Closed-walk bounds for the Γ-matrix Kitaev model on a four-coordinated tetragonal net, K = (2, 3, 2)

Spins 3/2, each with five anticommuting Hermitian matrices Γ that square to 1, sit on an infinite four-coordinated tetragonal net. Its 3D cell has eight sites (A1 to A8), and A6(0,−1,1) is A6 shifted by (0,−1,1) cells. Each cell's 16 bonds form three symmetry classes:
class 1, K₁ = 2: A1–A2, A1–A3, A2–A5, A3–A5, A4–A6, A4–A7, A6–A8, A7–A8 (making squares)
class 2, K₂ = 3: A1–A4, A2–A6(0,−1,1), A3–A7(−1,0,1), A5–A8(−1,−1,0) (making dimers)
class 3, K₃ = 2: A1–A5(1,0,0), A2–A3(0,−1,0), A4–A8(0,−1,0), A6–A7(−1,0,0) (making dimers)
A site uses a different Γ for each of its bonds in H = Σ K ΓᵢΓⱼ. Bound the ground-state energy per site, e, without assuming a flux sector.

Bounds are rounded outwards (lower ones down, upper ones up). Gaps come from the printed bounds.

Kitaev's mapping turns H into free Majorana fermions with conserved bond signs uᵢⱼ = −uⱼᵢ = ±1. For the best signs, e = −⟨|ε|⟩/2, averaged over the eigenvalues ε of Mᵢⱼ = iKuᵢⱼ. Row sums show |ε| ≤ 9. The moments μₙ = ⟨εⁿ⟩ count closed walks, and odd loops cancel against their reverses. Let w₁, w₂ be the mean product of iu around these loops, from −1 (π flux) to 1:
w₁: A1–A4–A8(0,−1,0)–A5(1,0,0), two squares a cell
w₂: A1–A2–A5–A3, two squares a cell
With ΣK² = 21 at A1,
  μ₂ = 21
  μ₄ = 753 + 72w₁ + 32w₂
  μ₆ = 31893 + 6264w₁ + 3264w₂
  μ₈ = 1472321 + 433584w₁ + 247424w₂ + 58624v
where −1 ≤ v ≤ 1 averages the 44 further loops a cell that 8 steps can trace.

Cauchy–Schwarz gives e ≥ −√μ₂/2 ≥ −2.2913. An even polynomial that touches t = |ε| from above at 3 and 6 uses more:
  32076 + 6075t² − 108t⁴ + t⁶ − 26244t = (t − 3)²(t − 6)²(99 + 18t + t²) ≥ 0.
Averaging gives 26244⟨|ε|⟩ ≤ 110220 − 1512w₁ − 192w₂, which is at most 111924, at w₁ = −1 and w₂ = −1. So e ≥ −3109/1458 > −2.1324.

For a trial sector, take u = 1 along each bond as listed, but −1 on A1–A3, A7–A8, A2–A6(0,−1,1) and A1–A5(1,0,0), repeated in every cell. Then w₁ = −1 and w₂ = −1, and this sector has μ₄ = 649 and μ₆ = 22365. Hölder's inequality gives e ≤ −√(μ₂³/μ₄)/2 ≤ −1.8887, and polynomials under |ε| of degree 8, 12 and 32 give −2.0289, −2.0724 and −2.1021. An uncertified band sum is −2.1030.

Any even polynomial above |ε| on [0, 9] bounds e from below once every loop is given its worst flux. A linear program picks one of each degree, and Sturm's theorem checks it. The last two columns describe the uncertified optimum, and like the gap they use the loop relations.
degree | loop types | e ≥ | with loop relations | relative gap to −2.1021 | touches at t | w₁, w₂
2 | 0 | −2.2913 | −2.2913 | 9.0% | 4.6 | –
4 | 2 | −2.2251 | −2.2251 | 5.9% | 4.2, 9.0 | −1, −1
6 | 2 | −2.1294 | −2.1294 | 1.3% | 2.6, 6.0 | −1, −0.81
8 | 9 | −2.1294 | −2.1235 | 1.0% | 2.4, 5.9, 9.0 | −1, −1
10 | 35 | −2.1294 | −2.1104 | 0.39% | 2.1, 5.0, 6.4 | −0.97, −0.97
12 | 134 | −2.1294 | −2.1082 | 0.29% | 1.9, 4.5, 6.2, 9.0 | −1, −1
The 3574 loop relations at degree 12 are among the linear inequalities that follow when two loops' signs fix that of a third.

The best lower bound is the table's entry for degree 12 with loop relations, from a separate polynomial that isn't printed. So −2.1082 ≤ e ≤ −2.1021. At degree 12 with the loop relations, w₁ ≥ −0.8 would force e ≥ −2.1016, so over 90% of those squares have π flux; and w₂ ≥ 0.02 would force e ≥ −2.1019, so over 49% of those squares have π flux. The 0.0061 between the bounds is too wide for this energy argument to fix the sign of w₂ with 0.0002 to spare.